The one-electron bond of charges 0.7 and 0.35, over all distances

In atomic units and in the continuum, h = −∇²/2 − 0.7/r₁ − 0.35/r₂ has the ground-state energy ε when its centres are fixed R apart. Bound E, the least value of ε + 0.245/R.

Final and intermediate bounds are rounded outwards (lower ones down, upper ones up), with their coefficients and those of P rounded in the safe direction. The gap comes from the printed bounds.

1. Local energies at a few distances. Put ξ = (r₁ + r₂)/R, η = (r₂ − r₁)/R, x = (1 − η)/2 and ψ = (ξ + c)^σ·e^(βη − pξ)P(x), with σ = 1.05R/(2p) − 1. Then hψ/ψ + 2p²/R² = (GP/P − f)/(2r₁r₂), where y = 1/(ξ + c),
f = σ[2pc + σ + 1 − 2(p(c² − 1) + cσ)y + (σ − 1)(c² − 1)y²] and GP = x(1 − x)(4(p² − β²)P + 4βP′ − P″) + (1 − 2x)((2β − 0.35R)P − P′).
By Barta's inequality, P > 0 and GP ≥ P·max f prove that h is at least −2p²/R². P comes from the power series, and a polynomial is nonnegative on [0, 1] if its coefficients' running sums are.
R = 1.3, p = 0.628: σ = 1.365/1.256 − 1 ≈ 0.086783, and c = 0.95 gives f ≤ 0.1979 − 0.0036y + 0.0078y² ≤ 0.1982 for 0 < y ≤ 1/1.95. With β = 0.2, P = 1 − 0.254x + 0.22x² has GP − 0.1982P = 0.0008 + 0.0006488x + 0.013965856x² + 0.344112064x³ − 0.31185792x⁴ ≥ 0. So R²ε ≥ −0.788768.
R = 1.7, p = 0.796: σ = 1.785/1.592 − 1 ≈ 0.12123, and c = 0.94 gives f ≤ 0.3174 − 0.0051y + 0.0125y² ≤ 0.3181 for 0 < y ≤ 1/1.94. With β = 0.3, P = 1 − 0.314x + 0.314x² + 0.007x³ has GP − 0.3181P = 0.0009 + 0.0019774x − 0.001019096x² + 0.715831692x³ − 0.692830448x⁴ − 0.015221248x⁵ ≥ 0. So R²ε ≥ −1.267232.
R = 2.4, p = 1.07: σ = 2.52/2.14 − 1 ≈ 0.17757, and c = 0.9 gives f ≤ 0.552 + 0.016y + 0.028y² ≤ 0.569 for 0 < y ≤ 1/1.9. With β = 0.5, P = 1 − 0.41x + 0.44x² + 0.01x³ + 0.08x⁴ has GP − 0.569P = 0.001 + 0.02729x + 0.034004x² + 0.03777x³ + 0.604852x⁴ − 0.415028x⁵ − 0.286368x⁶ ≥ 0. So R²ε ≥ −2.2898.
R = 3.4, p = 1.44: σ = 3.57/2.88 − 1 ≈ 0.23958, and c = 0.9 gives f ≤ 0.918 + 0.028y + 0.035y² ≤ 0.943 for 0 < y ≤ 1/1.9. With β = 0.6, P = 1 − 0.94x + 0.89x² − 0.25x³ + 0.23x⁴ has GP − 0.943P = 0.007 + 0.01542x + 0.008894x² + 0.007002x³ + 0.584394x⁴ + 1.077512x⁵ − 1.576512x⁶ ≥ 0. So R²ε ≥ −4.1472.
R = 4.8, p = 1.94: σ = 5.04/3.88 − 1 ≈ 0.29897, and c = 0.9 gives f ≤ 1.433 + 0.060y + 0.040y² ≤ 1.476 for 0 < y ≤ 1/1.9. With β = 1.2, P = 1 − 0.76x + 0.81x² + 0.04x³ + 0.42x⁴ + 0.33x⁵ has GP − 1.476P = 0.004 + 0.02096x + 0.047896x² − 0.044432x³ + 0.106192x⁴ + 12.433592x⁵ − 9.231696x⁶ − 3.067152x⁷ ≥ 0. So R²ε ≥ −7.5272.
R = 6.9, p = 2.67: σ = 7.245/5.34 − 1 ≈ 0.35674, and c = 0.9 gives f ≤ 2.199 + 0.133y + 0.044y² ≤ 2.282 for 0 < y ≤ 1/1.9. With β = 2, P = 1 − 0.7x + 0.7x² + 0.16x³ + 0.61x⁴ + 0.8x⁵ + 1.1x⁶ has GP − 2.282P = 0.003 + 0.0335x + 0.01458x² − 0.00868x³ + 0.189206x⁴ + 0.02072x⁵ + 66.075264x⁶ − 52.53232x⁷ − 13.76716x⁸ ≥ 0. So R²ε ≥ −14.2578.

2. Between them. R²ε is concave, since in units of R the operator R²h is linear in R. So it lies above its chords, and for U = ε + 0.245/R:
R ≤ 1.0: the united atom gives R²ε ≥ −0.55125R², and U ≥ −0.3063.
1.0 to 1.3: R²ε ≥ 0.2405 − 0.7918R, so U ≥ 0.2405/R² − 0.5468/R ≥ −0.3063, with the minimum at R = 1.0.
1.3 to 1.7: R²ε ≥ 0.7662 − 1.1962R, so U ≥ 0.7662/R² − 0.9512/R ≥ −0.2953, with the minimum at R ≈ 1.61.
1.7 to 2.4: R²ε ≥ 1.2162 − 1.4609R, so U ≥ 1.2162/R² − 1.2159/R ≥ −0.3040, with the minimum at R ≈ 2.00.
2.4 to 3.4: R²ε ≥ 2.1679 − 1.8574R, so U ≥ 2.1679/R² − 1.6124/R ≥ −0.2999, with the minimum at R ≈ 2.69.
3.4 to 4.8: R²ε ≥ 4.0614 − 2.4143R, so U ≥ 4.0614/R² − 2.1693/R ≥ −0.2897, with the minimum at R ≈ 3.74.
4.8 to 6.9: R²ε ≥ 7.8572 − 3.2051R, so U ≥ 7.8572/R² − 2.9601/R ≥ −0.2788, with the minimum at R ≈ 5.31.
R ≥ 6.9: ε rises with R (Lieb and Simon), so U ≥ −14.2578/6.9² ≥ −0.2995.
The least of these gives E ≥ −0.3063.

3. A trial state at R = 2.1. Take e^(−0.9ξ)Y with Y = 1 + 0.44η + 0.2η². The volume element is (ξ² − η²)dξ dη. So for charges Z₁ and Z₂ and a decay rate w in ξ, ⟨h⟩ = 2⟨w²(ξ² − 1) + (1 − η²)Y′²/Y² − R(Z₁ + Z₂)ξ − R(Z₁ − Z₂)η⟩/(R²⟨ξ² − η²⟩), with separate averages over ξ and η. The weight e^(−1.8ξ) on ξ > 1 gives ⟨ξ⟩ = 14/9 and ⟨ξ²⟩ = 221/81. Also
Y² = 1 + 0.88η + 0.5936η² + 0.176η³ + 0.04η⁴ and (1 − η²)Y′² = 0.1936 + 0.352η − 0.0336η² − 0.352η³ − 0.16η⁴.
The weight Y² has mean 2261/1875 on |η| < 1, and gives ⟨η⟩ = 88/323, ⟨η²⟩ = 30041/79135 and ⟨(1 − η²)Y′²/Y²⟩ = 282/2261. So
⟨h⟩ ≈ 2(0.9²·1.7284 + 0.12472 − 2.205·1.5556 − 0.735·0.27245)/(2.1²(2.7284 − 0.37962)), and ⟨h⟩ ≤ −0.4065. Hence E ≤ −0.4065 + 0.245/2.1 = −1739/6000 ≤ −0.2898.

Result: −0.3063 ≤ E ≤ −0.2898. The gap is 36.8% of the trial state's bond energy, 0.0448. Numerical separation gives −0.2901 (uncertified), 0.0162 above the lower bound and 0.0003 below the upper. Against the separated limit −0.245, the bond is worth between 0.0448 and 0.0613. The weakest stretches start at R = 0 and 1.0.